A bulk donor with spin–orbit coupling along one axis, in a Zeeman field

In effective atomic units, H = ½p² + 0.4σ_yp_z − σ_z − 1/r, with Pauli matrices σ. Enclose E, the lowest level with L_z = m = 0 and even parity under z → −z combined with σ_z, in the 3D continuum.

Bounds, including intermediate ones, are rounded outwards (lower ones down, upper ones up), and each ε up to which W ≥ 0 is proved is rounded down. Gaps and percentages come from the printed numbers.

Without the attraction, H₀ has the lowest band ½p² − √((0.4p_z)² + 1²). At its minimum the spin lies along the field, and the energy is E₀ = −1.

Absorbing the coupling into a matrix gauge field costs at most 0.16/2, so the diamagnetic inequality gives E ≥ −0.5 − 0.08 − 1 = −1.58. Giving 0.425p² to the attraction puts its lowest level in this sector, n = 1, at −0.5/0.85. Then the band of H₀ − 0.425p² starts at −0.4²/0.3 − 0.15·1²/0.32 = −481/480. Together, E ≥ −1.5904. From above, the trial function e^(−λr) with nℓ, spin = 1s, ↑ has ⟨H⟩ = 0.5λ² − λ − 1, and λ = 1 gives E ≤ −1.5.

To prove E ≥ ε, show that H − ε has no negative eigenvalue. For a share t of the kinetic energy, write H − ε = [t(p² + λ²)/2 − 1/r] + W. The bracket is diagonal in the Sturmians, which are Coulomb functions with the common exponent λ and ⟨1/r⟩ = 1. Its entries are tλn − 1, with n = radial nodes + ℓ + 1, so only the first few are negative. If W ≥ 0, then W ≥ WP(PWP)⁻¹PW for any projector P (Aronszajn), and with P on a few Sturmians that leaves a finite matrix. For one function φ, with w = ⟨s, Wφ⟩ on each Sturmian s, the determinant changes sign, so that one negative eigenvalue is lifted, if ⟨φ, Wφ⟩ + Σw²/(tλn − 1) < 0. Sturmians left out of a table have w = 0.

Take t = 0.868, λ = 1.1 and ε = −1.545. Then the band of H₀ − 0.434p² starts at −0.4²/0.264 − 0.132·1²/0.32 ≥ −1.01857. That is at least ε + tλ²/2 = −1.01986, so W ≥ 0. For the single Sturmian φ with nℓ, spin = 1s, ↑,
  Wφ = [0.1452/r + 0.94 + 0.4σ_yp_z − σ_z]φ.
The table has each operator's element between s and φ at λ = 1. By scaling, w is their sum with the weights 0.94/1.1 ≈ 0.85455, 0.4 and −1/1.1 ≈ −0.90909, plus 0.1452 for s = φ.
s (nℓ, spin) | overlap | σ_yp_z | σ_z | w | tλn − 1 | w²/(tλn − 1)
1s, ↑ | 1 | 0 | 1 | 0.09066 | −0.0452 | −0.1818
2s, ↑ | −√2/2 | 0 | −√2/2 | 0.03857 | 0.9096 | 0.001635
2p, ↓ | 0 | −√2/2 | 0 | −0.2828 | 0.9096 | 0.08792
The last column and ⟨φ, Wφ⟩ = 0.09066 add up to −0.0016 < 0. That lifts the bracket's only negative entry, so E ≥ −1.545.

A mixture φ = Σ c·s does better, at t = 0.61, λ = 1.3 and ε = −1.521. Then the band of H₀ − 0.305p² starts at −1. That covers ε + tλ²/2 = −1.00555. With ⟨X⟩ for ⟨s, Xφ⟩ at λ = 1.3,
  w = ⟨s, Wφ⟩ = 0.507·n·c + 0.676⟨1⟩ + 0.4⟨σ_yp_z⟩ − ⟨σ_z⟩.
s (nℓ, spin) | c | ⟨1⟩ | ⟨σ_yp_z⟩ | ⟨σ_z⟩ | w | tλn − 1 | w²/(tλn − 1)
1s, ↑ | 15 | 12.626 | −0.70711 | 12.626 | 3.231 | −0.207 | −50.43
2s, ↑ | −2 | −11.236 | 0 | −11.236 | 1.612 | 0.586 | 4.434
2p, ↓ | 1 | 1.53846 | −10.6066 | −1.53846 | −0.6502 | 0.586 | 0.7214
3s, ↑ | 0 | 1.884 | 0.4082 | 1.884 | −0.4471 | 1.379 | 0.14
3p, ↓ | 0 | −0.7692 | 2.000 | 0.7692 | −0.4892 | 1.379 | 0.17
3d, ↑ | 0 | 0 | 1.1547 | 0 | 0.4619 | 1.379 | 0.15
Here Σ cw = 44.59 and the last column sums to −44.81. Their total is negative, so E ≥ −1.521.

Now P takes all Sturmians with n ≤ N. The upper bound is Rayleigh–Ritz's in the same shells, with its own λ, and both are checked in interval arithmetic.
N | functions | λ | t | lower | upper | gap/binding | seconds, given λ
1 | 1 | 1.1 | 0.868 | −1.545 | −1.500 | 0.087 | 0.01
2 | 3 | 1.3 | 0.61 | −1.51964 | −1.5178 | 0.0035 | 0.009
3 | 6 | 1.3 | 0.61 | −1.518955 | −1.518809 | 2.8e-4 | 0.009
5 | 15 | 1.3 | 0.61 | −1.51887556 | −1.51887523 | 6.4e-7 | 0.009
The binding energy obeys 0.51887523 ≤ E₀ − E ≤ 0.51887556, and relative gaps use its lower end. The earlier lower bounds fall short of the best upper one by 12% (diamagnetic inequality), 14% (shared kinetic energy), 5.0% (one-function projection) and 0.41% (mixture).

Perturbation theory from −1/2 adds −1 at first order, and −0.08 (ℓ = 1) at second order. Its total, −1.5800, is below the best lower bound by 12% of the binding energy.

At N = 3 and λ = 1.3, a small t leaves more Sturmians with tλn < 1, and a large t makes W ≥ 0 fail sooner:
t | 1/(tλ) | W ≥ 0 is proved up to ε = | lower
0.06 | 12.8 | −1.0507 | none found
0.2 | 3.85 | −1.1690 | none found
0.3 | 2.56 | −1.2535 | −1.51948
0.61 | 1.26 | −1.5155 | −1.518955
0.8 | 0.962 | −1.6760 | −1.677

The best Ritz function's moments (uncertified), with the first trial's in brackets, are ⟨1/r⟩ ≈ 1.03 (1.00), ⟨r⟩ ≈ 1.45 (1.50), ⟨σ_yp_z⟩ ≈ −0.0985 (0) and ⟨σ_z⟩ ≈ 0.986 (1.00). The weights of ℓ = 0, 1 and 2 are 0.99236, 0.00707 and 5.7e-4.

Other levels, bounded the same way:
sector | level | lower | upper | level − E ≥ | ≤
m = 0, odd parity | 1 | −1.13966 | −1.13965 | 0.37921 | 0.37923
m = 1, even parity | 1 | −1.12898 | −1.12897 | 0.38989 | 0.38991
m = 1, odd parity | 1 | −1.05978 | −1.05977 | 0.45909 | 0.45911

Varying the Zeeman field:
Zeeman field | E₀ | binding at least | at most
0 | −0.08 | 0.49999 | 0.50001
0.5 | −0.5 | 0.53036 | 0.53037
1 | −1 | 0.51887 | 0.51888
2 | −2 | 0.51084 | 0.51085
4 | −4 | 0.50590 | 0.50591
So the binding energy isn't monotonic in it.